LiBe⁶⁺ at a bond length of 3, lowest δ state: a moment bootstrap for the energy, and which identities to add

An electron moves around two fixed nuclei on the z axis: A, of charge 4, at z = −1.5, and B, of charge 3, at z = 1.5. Its distances are a from A and b from B. E is the lowest level with angular momentum 2 about the z axis. In atomic units, without the constant Coulomb energy between A and B,
  H = −∇²/2 + V, with V = −4/a − 3/b.
A large variational calculation gives E ≈ −1.79937 (computed), and the continuum for this symmetry starts at 0. The task is to prove a lower bound without a basis set.

The configurations are |a − b| ≤ 3 ≤ a + b. Let c = (a² + b² − 9)/(2ab), the cosine of the angle between the directions to A and B. The lowest state is unique and has no nodes beyond those that its symmetry forces, so it is χ times a function of a and b, where χ = (x + iy)². As ∇²χ = 0, ∇²(χf) = χΔf, where Δf = ∇²f + 2∇χ·∇f/χ. Then
  |∇a|² = 1, |∇b|² = 1, ∇a·∇b = c, Δa = 6/a, Δb = 6/b.

Let ψ be the lowest state, ⟨X⟩ the mean of X with weight |ψ|², and g = ∇ ln(ψ/χ). For any function f, ⟨f(H − E)⟩ = 0, which after integrating by parts reads
  ⟨f|g|²/2 + f(V − E) − Δf/4⟩ = 0.
For any vector field Y, integrating by parts gives
  ⟨Y·g + div Y/2⟩ = 0,
where div includes the weight |χ|², so that div(h∇v) = ∇h·∇v + hΔv. Here Y and ∇f must stay bounded near the charges, have no jumps, and grow at most like a power, so that no boundary term is left. The bootstrap keeps a few of these identities, forgets that they come from a wave function, and allows any probability distribution of the configuration and of g that satisfies them. The bound is the lowest energy of any allowed distribution. An identity that this distribution already satisfies can't improve it alone. One that it violates may not either, if other distributions tie with it. To prove a bound, add the identities with multipliers, so that f and Y become sums. Completing the square in g gives
  ⟨f(V − E) − Δf/4 + div Y/2 − |Y|²/(2f)⟩ ≤ 0, provided that f ≥ 0.
So if the function in these brackets is nowhere negative with E₀ in place of E, then (E − E₀)⟨f⟩ ≥ 0, and E ≥ E₀. “Proved” means that this was verified rigorously for all configurations by Bernstein subdivision. Proved bounds are rounded down, and the gaps and their percentages come from the bounds and E as printed. Limits are for ε → 0⁺, and a vanishing probability can still add to a mean that is large there. The distributions are rounded, so they meet even the kept identities only to within about 3% of their terms.

Each round scans a list of 28 simple identities for single additions, taking each f with its matching Y. It also looks for groups, by adding all the identities up to some degree and, if they gain, dropping the least useful in turn. It sets aside additions that gain too little, are numerically doubtful, or would bring more than 6 new identities or 17 in all. Of the rest it keeps the one with the largest estimate of ln(old gap/new gap)/(n + 1), even if another has a better bound. Here n is the number of identities added, and the gap is to the computed E. Any other additions shown are picked afterwards, and only if their bounds are worse and don't nearly tie. The tests on the distributions also come afterwards, and play no part in the choice.

Start with (1), (2) and (3):
  (1) f = 1: ⟨|g|²⟩/2 − 4⟨1/a⟩ − 3⟨1/b⟩ − E = 0.
  (2) Y = ∇a: ⟨∇a·g⟩ + 3⟨1/a⟩ = 0.
  (3) Y = ∇b: ⟨∇b·g⟩ + 3⟨1/b⟩ = 0.
With f = 1 and Y = 1.34∇a + ∇b, E ≥ −2.74 is proved, which leaves a gap of 0.94 to the computed E.
The allowed distribution with the lowest energy is about this one (computed), which no wave function has:
  probability 1 at a = 2, b = 5 (on the axis, on the side of A), with g = −1.34∇a − ∇b
  probability 0.58ε at a = 3 + ε, b = ε (at B), with g = −1.34∇a − ∇b
  probability 0.28ε at a = ε, b = 3 + ε (at A), with g = −1.34∇a − ∇b

Round 1. Some of the candidate identities, tested on this distribution with E = −2.74:
  (4) f = a: ⟨a|g|²⟩/2 − 3⟨1/a⟩/2 − 4 − 3⟨a/b⟩ − E⟨a⟩ = 0.
    Here the left side is 5.48 − 1.17 − 4.00 − 6.42 + 5.48 ≈ −0.63.
  (5) Y = a∇a: ⟨a∇a·g⟩ + 7/2 = 0.
    Here the left side is −4.68 + 3.50 ≈ −1.18.
  (6) Y = a∇b: ⟨a∇b·g⟩ + 3⟨a/b⟩ + ⟨c⟩/2 = 0.
    Here the left side is −4.68 + 6.42 + 0.50 ≈ 2.24.
  (7) f = b: ⟨b|g|²⟩/2 − 3⟨1/b⟩/2 − 3 − 4⟨b/a⟩ − E⟨b⟩ = 0.
    Here the left side is 13.7 − 1.2 − 3.0 − 13.4 + 13.7 ≈ 9.8.
  (8) Y = b∇a: ⟨b∇a·g⟩ + 3⟨b/a⟩ + ⟨c⟩/2 = 0.
    Here the left side is −11.7 + 10.0 + 0.5 ≈ −1.2.
  (9) Y = b∇b: ⟨b∇b·g⟩ + 7/2 = 0.
    Here the left side is −11.7 + 3.5 ≈ −8.2.
Adding identities to those kept so far would give (computed):
  (4), (5) and (6): E ≥ −2.06
  (7), (8) and (9): E ≥ −2.06
  (5), (6), (7) and (8): E ≥ −1.82
Keep (5), (6), (7) and (8). Leaving one of them out would give, for example (computed):
  (5), (7) and (8) alone: E ≥ −1.88
  (6), (7) and (8) alone: E ≥ −2.03
With f = 1 + 0.355b and Y = (1.25 − 0.28a + 0.6b)∇a + (0.543 + 0.33a)∇b, E ≥ −1.823 is proved, which leaves a gap of 0.024.
The allowed distribution with the lowest energy is about this one (computed), which no wave function has:
  probability 0.633 at a = 2.27, b = 2.09 (on the side of B), with g = −1.07∇a − 0.742∇b
  probability 0.28 at a = 1.76, b = 4.76 (on the axis, on the side of A), with g = −1.34∇a − 0.418∇b
  probability 0.087 at a = 6.4, b = 3.4 (on the axis, on the side of B), with g = −0.679∇a − 1.2∇b

Round 2. Some of the candidate identities, tested on this distribution with E = −1.823:
  (4) as above.
    Here the left side is 3.03 − 0.68 − 4.00 − 2.86 + 4.53 ≈ 0.02.
  (9) as above.
    Here the left side is −3.96 + 3.50 ≈ −0.46.
Adding identities to those kept so far would give (computed):
  (4): no gain (meaning under about 1% of what is left to gain)
  (9): E ≥ −1.8141
Keep (9). With f = 1 + 0.326b and Y = (0.665 − 0.19a + 0.7b)∇a + (1.024 + 0.18a − 0.07b)∇b, E ≥ −1.8146 is proved, which leaves a gap of 0.015.
The allowed distribution with the lowest energy is about this one (computed), which no wave function has:
  probability 0.559 at a = 1.77, b = 3.38 (on the side of A), with g = −1.28∇a − 0.526∇b
  probability 0.42 at a = 2.94, b = 2.01 (on the side of B), with g = −0.914∇a − 0.853∇b
  probability 0.021 at a = 6.2, b = 3.2 (on the axis, on the side of B), with g = −0.845∇a − 0.938∇b
  probability 0.16ε at a = 1/ε, b = 1/ε + 3 (far away, on the axis, on the side of A), with g = −1.56∇a − 0.34∇b

Round 3. Some of the candidate identities, tested on this distribution with E = −1.8146:
  (10) f = a²: ⟨a²|g|²⟩/2 − 7/2 − 3⟨a²/b⟩ − 4⟨a⟩ − E⟨a²⟩ = 0.
    Here the left side tends to +∞.
  (11) Y = a²∇a: ⟨a²∇a·g⟩ + 4⟨a⟩ = 0.
    Here the left side tends to −∞.
  (12) Y = a²∇b: ⟨a²∇b·g⟩ + 3⟨a²/b⟩ + ⟨ac⟩ = 0.
    Here the left side tends to −∞.
  (4) as above.
    Here the left side is 3.02 − 0.69 − 4.00 − 2.84 + 4.56 ≈ 0.05.
  (13) f = ab: ⟨ab|g|²⟩/2 − 3⟨a/b⟩/2 − 3⟨b/a⟩/2 − 3⟨a⟩ − 4⟨b⟩ − ⟨c⟩/2 − E⟨ab⟩ = 0.
    Here the left side tends to +∞.
  (14) Y = ab∇a: ⟨ab∇a·g⟩ + 7⟨b⟩/2 + ⟨ac⟩/2 = 0.
    Here the left side tends to −∞.
  (15) Y = ab∇b: ⟨ab∇b·g⟩ + 7⟨a⟩/2 + ⟨bc⟩/2 = 0.
    Here the left side tends to −∞.
  (16) f = b²: ⟨b²|g|²⟩/2 − 7/2 − 4⟨b²/a⟩ − 3⟨b⟩ − E⟨b²⟩ = 0.
    Here the left side tends to +∞.
  (17) Y = b²∇a: ⟨b²∇a·g⟩ + 3⟨b²/a⟩ + ⟨bc⟩ = 0.
    Here the left side tends to −∞.
  (18) Y = b²∇b: ⟨b²∇b·g⟩ + 4⟨b⟩ = 0.
    Here the left side tends to −∞.
Adding identities to those kept so far would give (computed):
  (10), (11) and (12): E ≥ −1.8071
  (4): E ≥ −1.8137
  (13), (14) and (15): E ≥ −1.8076
  (16), (17) and (18): E ≥ −1.8083
Keep (10), (11) and (12). Leaving one of them out would give, for example (computed):
  (10) and (12) alone: E ≥ −1.8106
  (10) and (11) alone: E ≥ −1.8100
With f = 1 + 0.08b + 0.0032a² and Y = (1.0574 − 0.016a + 0.2b − 0.029a²)∇a + (0.508 + 0.134a − 0.07b + 0.023a²)∇b, E ≥ −1.8074 is proved, which leaves a gap of 0.0080.
The allowed distribution with the lowest energy is about this one (computed), which no wave function has:
  probability 0.532 at a = 1.65, b = 3.05 (on the side of A), with g = −1.25∇a − 0.462∇b
  probability 0.38 at a = 3.29, b = 2.13 (on the side of B), with g = −0.927∇a − 0.87∇b
  probability 0.088 at a = 4, b = 7 (on the axis, on the side of A), with g = −1.2∇a − 0.572∇b
  probability 0.014ε² at a = 1/ε + 3, b = 1/ε (far away, on the axis, on the side of B), with g = 9.06∇a − 7.19∇b

Round 4. Some of the candidate identities, tested on this distribution with E = −1.8074:
  (15) as above.
    Here the left side is −10.0 + 8.7 + 0.7 ≈ −0.6.
  (17) as above.
    Here the left side is −16.8 + 13.8 + 1.5 ≈ −1.5.
Adding identities to those kept so far would give (computed):
  (15): E ≥ −1.8038
  (17): E ≥ −1.8042
Keep (15). With f = 1 + 0.1009b + 0.0037a² and Y = (0.8975 − 0.037a + 0.28b − 0.019a²)∇a + (0.5882 + 0.121a − 0.05b + 0.025a² − 0.013ab)∇b, E ≥ −1.804 is proved, which leaves a gap of 0.0046.
The allowed distribution with the lowest energy is about this one (computed), which no wave function has:
  probability 0.43 at a = 1.62, b = 2.97 (on the side of A), with g = −1.24∇a − 0.488∇b
  probability 0.27 at a = 2.78, b = 4.34 (on the side of A), with g = −1.27∇a − 0.507∇b
  probability 0.19 at a = 2.75, b = 1.61 (on the side of B), with g = −0.926∇a − 0.816∇b
  probability 0.11 at a = 4.4, b = 2.9 (on the side of B), with g = −0.864∇a − 0.948∇b
  probability 0.015ε² at a = 1/ε, b = 1/ε + 3 (far away, on the axis, on the side of A), with g = 5.14∇a − 3.24∇b
  probability 0.011ε at a = ε, b = 3 + ε (at A), with g = −1.33∇a − 0.34∇b

Round 5. Some of the candidate identities, tested on this distribution with E = −1.804:
  (4) as above.
    Here the left side is 2.92 − 0.70 − 4.00 − 2.70 + 4.43 ≈ −0.05.
  (18) as above.
    Here the left side is −12.2 + 12.3 ≈ 0.1.
  (14) as above.
    Here the left side is −11.2 + 10.8 + 0.6 ≈ 0.2.
Adding identities to those kept so far would give (computed):
  (4): E ≥ −1.8035
  (18): no gain
  (14): E ≥ −1.8029
Keep (14). With f = 1 + 0.0572b + 0.009a² and Y = (1.122 − 0.13a + 0.15b − 0.008a² + 0.03ab)∇a + (0.3886 + 0.22a − 0.017b + 0.016a² − 0.034ab)∇b, E ≥ −1.803 is proved, which leaves a gap of 0.0036.
The allowed distribution with the lowest energy is about this one (computed), which no wave function has:
  probability 0.397 at a = 1.52, b = 3.12 (on the side of A), with g = −1.26∇a − 0.455∇b
  probability 0.29 at a = 3.05, b = 4.11 (on the side of A), with g = −1.25∇a − 0.54∇b
  probability 0.16 at a = 3.84, b = 2.67 (on the side of B), with g = −0.944∇a − 0.837∇b
  probability 0.15 at a = 2.5, b = 1.46 (on the side of B), with g = −0.944∇a − 0.781∇b
  probability 0.003 at a = 0.5, b = 3.5 (on the axis, on the side of A), with g = −1.36∇a − 0.32∇b

Round 6. Some of the candidate identities, tested on this distribution with E = −1.803:
  (18) as above.
    Here the left side is −12.1 + 12.3 ≈ 0.2.
  (4) as above.
    Here the left side is 2.94 − 0.70 − 4.00 − 2.69 + 4.47 ≈ 0.02.
  (13) as above.
    Here the left side is 9.6 − 1.3 − 2.1 − 7.4 − 12.3 − 0.2 + 13.9 ≈ 0.2.
Adding identities to those kept so far would give (computed):
  (18): E ≥ −1.8022
  (4): no gain
  (13): E ≥ −1.8025
Keep (18). With f = 1 + 0.0012b + 0.0035a² and Y = (1.163 − 0.142a + 0.064b − 0.0085a² + 0.03ab)∇a + (0.3337 + 0.227a − 0.032b + 0.01a² − 0.042ab + 0.004b²)∇b, E ≥ −1.8024 is proved, which leaves a gap of 0.0030.
The allowed distribution with the lowest energy is about this one (computed), which no wave function has:
  probability 0.419 at a = 1.62, b = 3.04 (on the side of A), with g = −1.24∇a − 0.455∇b
  probability 0.23 at a = 3.05, b = 4.54 (on the side of A), with g = −1.31∇a − 0.457∇b
  probability 0.19 at a = 3.86, b = 2.64 (on the side of B), with g = −0.912∇a − 0.828∇b
  probability 0.15 at a = 2.5, b = 1.6 (on the side of B), with g = −0.955∇a − 0.737∇b
  probability 0.011 at a = 0.6, b = 3.6 (on the axis, on the side of A), with g = −1.36∇a − 0.32∇b

Round 7. Some of the candidate identities, tested on this distribution with E = −1.8024:
  (16) as above.
    Here the left side is 12.8 − 3.5 − 18.7 − 9.3 + 18.9 ≈ 0.2.
  (13) as above.
    Here the left side is 9.5 − 1.3 − 2.1 − 7.5 − 12.4 − 0.2 + 14.1 ≈ 0.1.
  (4) as above.
    Here the left side is 2.88 − 0.69 − 4.00 − 2.68 + 4.50 ≈ 0.01.
  (17) as above.
    Here the left side is −15.7 + 14.0 + 1.5 ≈ −0.2.
Adding identities to those kept so far would give (computed):
  (13) and (16): E ≥ −1.80142
  (4): no gain
  (16) and (17): E ≥ −1.80173
Keep (13) and (16). Leaving one of them out would give, for example (computed):
  (16) alone: E ≥ −1.80174
  (13) alone: E ≥ −1.80216
With f = 1 + 0.0049b + 0.0076a² − 0.013ab + 0.009b² and Y = (0.9532 − 0.087a + 0.165b − 0.004a² − 0.0007ab)∇a + (0.5303 + 0.146a − 0.095b + 0.014a² − 0.027ab + 0.012b²)∇b, E ≥ −1.8016 is proved, which leaves a gap of 0.0022.
One more round was tried, but did not end in a better proved bound.

With 16 identities, the gap is 0.24% of the first one, and 0.12% of the binding energy.